Free energy of the spin-½ anisotropic XY ferromagnet in a field on the bilayer honeycomb lattice at T = 6

The infinite bilayer honeycomb lattice has sites A, B, C and D in each cell (x,y). The bonds are A–B, A–C, A–C(−1,0), A–C(0,−1), B–D, B–D(−1,0), B–D(0,−1), C–D and their translates, where a bare letter means cell 0. Each site has Pauli matrices X, Y, Z, and H is the sum of −2 XᵢXⱼ − YᵢYⱼ over bonds and −3 Zᵢ over sites. Bound f = −T ln tr e^(−H/T) per site.

Bounds are rounded outwards (lower ones down, upper ones up). Gaps and their scale Δ come from the printed numbers, and Δ is rounded up.

Cover the lattice with copies of a tile of N sites. The product of their Gibbs states gives Nf ≤ −T ln tr e^(−H_tile/T) + ⟨cut bonds⟩ (Gibbs–Bogoliubov). For a lower bound, put bonds related by H's symmetries in one class, and divide each coupling in the tile by the share of its class that the tiles keep. H is then the mean of that tiling's symmetric images, and as f is concave in H, Nf is at least the scaled tile's free energy.

The tile 1 = A, 2 = B, 3 = C, 4 = D has these levels.
even number of ↓: the characteristic polynomial has the factor E⁴ − 224E² + 10368, and the levels are −12.596, −8.084, 0 (×4), 8.084, 12.596
odd number of ↓: −6 − 2√10, −6 (×2), 6 − 2√10, −6 + 2√10, 6 (×2), 6 + 2√10
With them unrounded, the trace is e^(2.10) + e^(2.05) + e^(1.35) + 2e^(1) + e^(0.05) + … ≈ 32.493, and the cut bonds average zero, so f ≤ −5.2215. Scaling 1–3, 2–4 by 3 makes the trace e^(3.27) + e^(3.20) + e^(2.10) + e^(2.05) + e^(0.80) + … ≈ 75.92, so f ≥ −6.4946.

These are the bounds from the most compact tiles found, with times that leave out that search.
N | bonds kept | f ≥ | f ≤ | time
4 | 4 of 8 | −6.4946 | −5.2215 | 0.01 s
8 | 10 of 16 | −6.0652 | −5.3102 | 0.04 s

Now order the sites by y, then x, then letter. Give each a shield, a few earlier sites, and let h be its bonds to earlier sites plus its field. By strong subadditivity, f is at least the mean over sites of ⟨h⟩ − T[S(site and shield) − S(shield)]. Each term alone is at least −T ln λmax(R), where R is e^(−h/T) traced over the site.
A has the earlier neighbours C(−1,0), C(0,−1), and R has eigenvalues 2.255, 2.372, 2.744, 2.861. Its shield then grows by D(−1,0), D(0,−1).
B has the earlier neighbours A, D(−1,0), D(0,−1), and R has eigenvalues 2.383 (×2), 2.422 (×2), 2.530, 2.623, 3.498, 3.514. Its shield then grows by D(1,−1).
C has the earlier neighbour A, and R has eigenvalues 2.383, 2.422. Its shield then grows by B, C(1,−1), D(1,−1).
D has the earlier neighbours C, B, and R has eigenvalues 2.255, 2.372, 2.744, 2.861. Its shield then grows by D(1,−1), C(1,−1).
So −(3/2) ln(2.861 × 3.514 × 2.422 × 2.861) gives f ≥ −6.37. The Markov entropy decomposition instead minimizes that mean over density matrices that agree wherever their images under H's symmetries overlap, with shields grown to k sites. Its gap to the best tiling's f ≤ −5.3102 is given relative to Δ = 1.49, the most that the best lower bound lets f lie below −T ln 2.
k | unknown averages | f ≥ | gap/Δ | time
1 | 45 | −5.9900 | 46% | 0.3 s
2 | 45 | −5.8030 | 33% | 0.2 s
3 | 159 | −5.7004 | 26% | 0.6 s
4 | 600 | −5.6452 | 22% | 3 s

These are some uncertified averages in the density matrices that attain those bounds.
average | k = 1 | k = 2 | k = 4
⟨XX⟩ on A, B | 0.499 | 0.416 | 0.403
⟨YY⟩ on A, B | 0.097 | 0.128 | 0.104
⟨XX⟩ on A, C | 0.497 | 0.443 | 0.377
⟨YY⟩ on A, C | 0.100 | 0.115 | 0.109
⟨Z⟩ on A | 0.334 | 0.352 | 0.364
⟨XX⟩ on C(−1,0), C(0,−1) | 0.833 | 0.795 | 0.285
⟨XX⟩ on A, D(−1,0) | 0.834 | 0.375 | 0.287

With translations as the only lattice symmetry, k = 3 gives −5.7791. For comparison, the high-temperature series −T ln 2 − (19/2)T⁻¹ + (281/6)T⁻³ is no bound. It is set beside the bounds on f here.
T | k = 3 ≥ | tiles ≤ | series
24 | −17.033 | −16.951 | −17.028
12 | −9.110 | −8.936 | −9.082
6 | −5.701 | −5.310 | −5.525
3 | −4.740 | −3.963 | −3.512
3/2 | −4.653 | −3.596 | 6.503